The saturation field of the spin-(½, 1) Ising–Heisenberg bond-alternating chain

Each cell n ∈ ℤ has spins aₙ and bₙ of lengths ½ and 1 (ħ = 1), and

H = H₀ − h Sᶻ_total, with H₀ = Σₙ [aₙ·bₙ + 1.5 bᶻₙaᶻₙ₊₁].

Bracket h_sat, the least h at which the polarized state is a ground state.

Bounds are rounded outwards (lower ones down, upper ones up), sometimes with a tiny safety margin, but values after ≈ are rounded to the nearest.

The polarized state has ⟨H₀⟩ = 1/2 + 1.5 × 1/2 = 1.25 per cell. A magnon (one spin lowered by a step) of momentum k costs an eigenvalue of h + T, where the Hermitian matrix T has

T_aa = −2.5, T_bb = −1.25, T_ab = 0.5√2.

At every k, det(h + T) = h² − 3.75h + 2.625. The largest root in h is the same at every k (a flat band). Below it a magnon lowers the energy, so h_sat ≥ h₁ = (15 + √57)/8 ≈ 2.818729.

For each spin let ν = s − Sᶻ and β = S⁺/√(2s). Then, summing the quadratic form over sites, H = const + β†(h + T)β + V, with

V = Σₙ [ν(aₙ)ν(bₙ) + 1.5 ν(bₙ)ν(aₙ₊₁) + (h − 1.25) ν(bₙ)(ν(bₙ) − 1)/2].

Every part is nonnegative at h₁, so h_sat = h₁ exactly.

For comparison, H is the sum of the translates of

K = a₁·b₁ + (3/2) bᶻ₁aᶻ₂ − h[(1/2) (aᶻ₁ + aᶻ₂) + bᶻ₁],

whose polarized state lies below all its states with 1, 2, 3 and 4 magnons beyond h ≈ 3.00000, 2.680, 0.848 and 0.000, so h_sat ≤ 3.00001. Adding to K the best terms that cancel between translates gives 2.81873.

With coupling g on bᶻₙaᶻₙ₊₁, and 2, 3 and 4 magnons kept within spans of only 32, 16 and 10 sites, which can understate or hide their binding:

g | h₁ | reached at | from 2 to 4 magnons | best upper bound on b₁…b₃
−1.5 | (−3 + √33)/8 ≈ 0.3431 | every k | 0.7828 (N = 3) | 0.7855
0.375 | (33 + √633)/32 ≈ 1.8175 | every k | not needed | 1.8175
0.75 | (21 + √177)/16 ≈ 2.1440 | every k | not needed | 2.1441
2.25 | (39 + 3√33)/16 ≈ 3.5146 | every k | not needed | 3.5147
3 | (6 + √6)/2 ≈ 4.2247 | every k | not needed | 4.2248
4.5 | (33 + 3√17)/8 ≈ 5.6712 | every k | not needed | 5.6712